Weighted Anderson clusters for a spin-½ Heisenberg strip with four sites, one square and one pendant spin per cell

Each cell n ∈ ℤ has spins aₙ, bₙ, cₙ and dₙ of length ½ (ħ = 1), and

H = Σₙ [0.75 (aₙ·bₙ + dₙ·aₙ₊₁) − aₙ·cₙ − cₙ·dₙ − cₙ·cₙ₊₁].

Bound the ground-state energy per cell, e, by sharing each coupling among its copies in a finite cluster, equally and then optimally.

Gaps come from the printed, rounded bounds.

If the translates of K add up to H, then e is at least K's lowest level. All bounds are verified and rounded outwards. On the consecutive sites c₁, d₁, a₂, b₂, c₂ (written c₁…c₂), equal shares give

K = (3/4) (a₂·b₂ + d₁·a₂) − a₂·c₂ − c₁·d₁ − c₁·c₂.

For total spin 3/2, with c₁ + d₁, c₁ + d₁ + a₂ and c₁ + d₁ + a₂ + b₂ of lengths (0, ½, 1), (1, ½, 1), (1, 3/2, 1) or (1, 3/2, 2), the matrix is [[11/16, 13√3/48, √6/24, √10/8], [13√3/48, −37/48, 5√2/24, −√30/24], [√6/24, 5√2/24, −19/24, √15/12], [√10/8, −√30/24, √15/12, 7/8]]. The sectors of K begin at −1.094 for total spin ½ (5 multiplets), −1.2131 for 3/2 (4) and −0.375 for 5/2 (1). The lowest is a root of 1024λ⁴ − 1904λ² − 44λ + 531. So e ≥ −1.214.

On c₁…c₃, equal shares give

K = (3/8) (a₂·b₂ + a₃·b₃ + d₁·a₂ + d₂·a₃) − (1/2) (a₂·c₂ + a₃·c₃ + c₁·d₁ + c₂·d₂ + c₁·c₂ + c₂·c₃).

The sectors of K begin at −1.092 for total spin ½ (42 multiplets), −1.172 for 3/2 (48), −1.205603 for 5/2 (27), −0.795 for 7/2 (8) and −0.375 for 9/2 (1). So e ≥ −1.2057.

The lowest multiplet has ⟨a₂·b₂⟩ = −0.621 and ⟨a₃·b₃⟩ = −0.613; ⟨a₂·c₂⟩ = 0.084 and ⟨a₃·c₃⟩ = 0.107; ⟨c₁·d₁⟩ = 0.215 and ⟨c₂·d₂⟩ = 0.209; ⟨c₁·c₂⟩ = 0.232 and ⟨c₂·c₃⟩ = 0.223. To first order, moving part of a positive coupling to a copy with a higher mean, or of a negative coupling to a copy with a lower mean, raises the level, though the joint optimum need not follow this for every copy. Optimizing and rounding gives

K = 0.65 a₂·b₂ + 0.1 a₃·b₃ − 0.69 a₂·c₂ − 0.31 a₃·c₃ − 0.48 c₁·d₁ − 0.52 c₂·d₂ − 0.37 c₁·c₂ − 0.63 c₂·c₃ + 0.55 d₁·a₂ + 0.2 d₂·a₃.

The sectors of K begin at −1.156 for total spin ½, −1.201 for 3/2, −1.2028 for 5/2, −1.089 for 7/2 and −0.375 for 9/2. So e ≥ −1.2028. This cluster's −1.2027 in the table below uses the shares before rounding.

Matrix-product states of bond dimension χ give e ≤ −1.1913 (χ = 2), −1.1963 (χ = 4) and −1.1966 (χ = 8 to 48). For 13 of the 30 clusters tried, picked by their results, the table has the lower bound with equal shares, that level's total spin, and the bound with optimized shares. A gap is the distance to −1.1966 as a fraction of |e| ≈ 1.1966.

cluster | spins | states | equal shares | total spin | gap | optimized | gap | time
c₁…c₂ | 5 | 32 | −1.214 | 3/2 | 1.5% | −1.214 | 1.5% | 0.01 s
b₁…c₂ | 6 | 64 | −1.214 | degenerate | 1.5% | −1.214 | 1.5% | 0.01 s
b₁…d₂ | 7 | 128 | −1.232 | degenerate | 3.0% | −1.214 | 1.5% | 0.03 s
c₁…b₃ | 8 | 256 | −1.265 | 2 | 5.7% | −1.214 | 1.5% | 0.06 s
c₁…c₃ | 9 | 512 | −1.2057 | 5/2 | 0.76% | −1.2027 | 0.51% | 0.09 s
a₁…b₃ | 10 | 1024 | −1.313 | 2 | 9.7% | −1.214 | 1.5% | 0.2 s
b₁…c₃ | 10 | 1024 | −1.2057 | degenerate | 0.76% | −1.2027 | 0.51% | 0.1 s
c₁…d₃ | 10 | 1024 | −1.217 | 3 | 1.7% | −1.2027 | 0.51% | 0.2 s
d₁…a₄ | 10 | 1024 | −1.370 | 1 | 14% | −1.214 | 1.5% | 0.3 s
b₁…d₃ | 11 | 2048 | −1.217 | degenerate | 1.7% | −1.2027 | 0.51% | 0.4 s
c₁…b₄ | 12 | 4096 | −1.234 | 3 | 3.1% | −1.2027 | 0.51% | 2 s
c₁…c₄ | 13 | 8192 | −1.2027 | 7/2 | 0.51% | −1.1994 | 0.23% | 1 s
b₁…c₄ | 14 | 16384 | −1.2027 | degenerate | 0.51% | −1.1994 | 0.23% | 9 s

So −1.1994 ≤ e ≤ −1.1966. The lower bound comes from the row c₁…c₄, whose shares are listed below. The cluster a₁…b₃, which cuts c₀·c₁, d₀·a₁ on the left and a₃·c₃, c₂·c₃ on the right, leaves an optimized gap of 0.0174, which is 2.9 times the 0.0061 of c₁…d₃, which cuts a₁·c₁, c₀·c₁ on the left and c₃·c₄, d₃·a₄ on the right. On c₁…c₃ optimizing gains 0.0030. With the rest kept equal, reweighting aₙ·bₙ and dₙ·aₙ₊₁ alone recovers 5% of the unrounded gain; aₙ·cₙ, cₙ·dₙ and cₙ·cₙ₊₁ alone, 42% (separate gains need not add up).

On c₁…c₄, the rounded shares below, listed from left to right, prove e ≥ −1.1994. At the optimum, some state of the lowest level gives all copies of a term one mean. The means are uncertified.

term | copies' means at equal shares | new shares | common mean at the optimum | trial state
aₙ·bₙ | −0.62, −0.62, −0.61 | 0.225, 0.524, 0.001 | −0.617 | −0.622
aₙ·cₙ | 0.08, 0.08, 0.11 | −0.252, −0.561, −0.187 | 0.088 | 0.083
cₙ·dₙ | 0.22, 0.21, 0.21 | −0.18, −0.402, −0.418 | 0.210 | 0.210
cₙ·cₙ₊₁ | 0.23, 0.23, 0.22 | −0.139, −0.314, −0.547 | 0.225 | 0.227
dₙ·aₙ₊₁ | −0.28, −0.28, −0.28 | 0.195, 0.452, 0.103 | −0.285 | −0.280

Periodic rings have the uncertified energies per cell −1.1956 for 3 cells (above [−1.1994, −1.1966]) and −1.1965 for 4 (above).

With coupling J on aₙ·bₙ and dₙ·aₙ₊₁, the cluster c₁…c₃ has these rounded best shares. The upper bounds use χ ≤ 16.

J | equal-share bound | shares of aₙ·bₙ | aₙ·cₙ | cₙ·dₙ | cₙ·cₙ₊₁ | dₙ·aₙ₊₁ | e ≥ | e ≤
0.375 | −0.898 | 0.375, 0 | −0.661, −0.339 | −0.221, −0.779 | −0.221, −0.779 | 0.197, 0.178 | −0.8915 | −0.8875
1.125 | −1.5518 | 0.7, 0.425 | −0.56, −0.44 | −0.44, −0.56 | −0.34, −0.66 | 0.66, 0.465 | −1.5503 | −1.5451
1.5 | −1.9097 | 0.775, 0.725 | −0.505, −0.495 | −0.42, −0.58 | −0.315, −0.685 | 0.75, 0.75 | −1.9087 | −1.9047
2.25 | −2.6398 | 0.93, 1.32 | −0.43, −0.57 | −0.375, −0.625 | −0.28, −0.72 | 0.92, 1.33 | −2.6392 | −2.6367